Ground state of 34 particles with the image-screened repulsion 1/r − 1/√(r² + 1) in a 2D harmonic trap

34 identical classical particles move in 2 dimensions, each with the energy U = ρ²/2 at distance ρ from the centre. Each of the 561 pairs adds v = 1/r − 1/√(r² + 1), with r the straight-line distance. Enclose the lowest energy E₀ over all configurations.

Bounds are rounded outwards (lower ones down, upper ones up). Gaps come from the printed bounds.

The tangent in r² at r = 2.09 gives v ≥ 0.11049 − 0.014568r² (rounded outwards). As Σ_pairs r² ≤ 34 Σρ², each particle is left with U − 0.495312ρ² ≥ 0, and E₀ ≥ 61.9. A regular 34-gon at ρ = 2.16 has the distances 0.399, 0.794, 1.182, 1.561, 1.926, 2.274, 2.603, 2.91, 3.193, 3.447, 3.673, 3.867, 4.028, 4.155, 4.246, 4.302, 4.32. Unrounded, they give v = 1.58, 0.477, 0.200, 0.101, 0.0584, 0.0372, 0.0255, 0.0186, 0.0143, 0.0115, 0.00956, 0.00824, 0.00731, 0.00668, 0.00627, 0.00604, 0.00596, with U = 2.3328, so E₀ ≤ 166.8.

The best of 600 numerical descents (3 mirror lines), with its particles grouped by ρ, and with distances and energies from the unrounded positions:
particles | ρ | azimuths φ (°) | nearest r | ΣU | Σv within
1 | 0 | – | 0.799 | 0 | 0
6 | 0.8 | 24 84 144 204 264 324 | 0.801 | 1.92939 | 3.89816
12 | 1.46 to 1.64 | 24 54 84 113 144 174 204 233 264 294 324 353 | 0.81 | 14.34868 | 7.78438
15 | 2.32 to 2.46 | 0 24 47 71 97 120 144 167 191 217 240 264 287 311 337 | 0.84 to 0.89 | 42.47041 | 6.06784
Pairs between rows add 2.80108 (1 with 2), 1.26213 (1 with 3), 0.49365 (1 with 4), 11.22986 (2 with 3), 3.66338 (2 with 4), 13.85203 (3 with 4). The total, verified and rounded up, gives E₀ ≤ 109.801.

Let K(x, x′) = Σ_m K_m(ρ, ρ′) cos m(φ − φ′). If each K_m is a positive semidefinite form in a few functions of ρ, then Σ_ij K, with i = j included, is a sum of squares. Subtracting it and sharing the one-body terms among the pairs gives E₀ ≥ 561 min [v − 2K(x, x′) + W(x) + W(x′)] with W = [U − K(x, x)]/33. With functions adapted to the trial configuration above, a semidefinite program picks K at sampled positions, and the minimum is then bounded rigorously on small cells, and far out by the growth of U. Its dual, the relaxed optimum, is a pair distribution that no configuration need have. The table gives its (uncertified) particle count and mean ρ in zones cut midway between the rows above. Gaps are relative to 34a|v′(a)| = 31.3, with a = 0.813 the median nearest distance.
functions for m = 0, 1, … | relaxed optimum | lower bound | gap | seconds
4 2 2 2 1 1 | 0.05 at 0.12, 9.42 at 0.67, 18.32 at 1.77, 6.21 at 2.35 | 91.0 | 60% | 6.7
5 3 3 3 2 2 1 1 1 | 0.83 at 0.33, 6.08 at 0.74, 11.08 at 1.48, 16.01 at 2.21 | 101.31 | 27% | 7.1
7 5 5 4 4 3 3 3 2 2 1 1 1 | 0.91 at 0.25, 4.8 at 0.73, 12.61 at 1.45, 15.68 at 2.33 | 108.31 | 4.8% | 9.6
9 8 7 7 6 6 5 5 4 4 3 3 3 2 2 2 1 1 1 | 1.03 at 0.05, 6.6 at 0.84, 11.41 at 1.57, 14.96 at 2.38 | 109.585 | 0.69% | 31
11 9 9 8 8 8 7 7 6 6 5 5 4 4 4 3 3 3 2 2 2 1 1 1 1 | 1.02 at 0.03, 6.18 at 0.82, 11.75 at 1.55, 15.05 at 2.38 | 109.638 | 0.52% | 58

A harmonic costs nothing on a thin ring where its own sum vanishes. On the trial's largest row, the unrounded angles give Σ_ij cos m(φ − φ′) = 0, 0, 0.1, 0, 0, 0.18, 0, 0, 0.39, 0, 0, 1.34, 0, 0 for m = 1 to 14. Of the best kernel's gap of 0.163 (with shares from unrounded values), 14% is the trial's Σ_ij K, led by m = 12 (4%) and m = 15 (4%). Passing from sampled positions to whole cells loses 68%, and the rest is pairs above the minimum.

The number n of particles with ρ < 1.125 is 7 in the trial and 7.2 in the best kernel's relaxed optimum. Once n is fixed, pairs with two, one or no particles there can have separate minima. For n = 7 a new kernel gives 21 × 0.194842 + 189 × 0.195325 + 351 × 0.195584 ≥ 109.658. One more kernel is made for n = 0 to 6 together and one for n = 8 to 34 together (154 s in all), and each n takes the best bound from any kernel, the earlier ones included:
n | E, at least
0 to 2 | 109.805
3 | 109.772
4 | 109.738
5 | 109.701
6 | 109.668
7 | 109.658
8 | 109.665
9 | 109.694
10 | 109.723
11 | 109.752
12 | 109.782
13 to 34 | 109.813
Bounds above 109.801 rule out all but n = 3 to 12 for a ground state. In all, 109.658 ≤ E₀ ≤ 109.801, a gap of 0.46% against the tangent's 153%.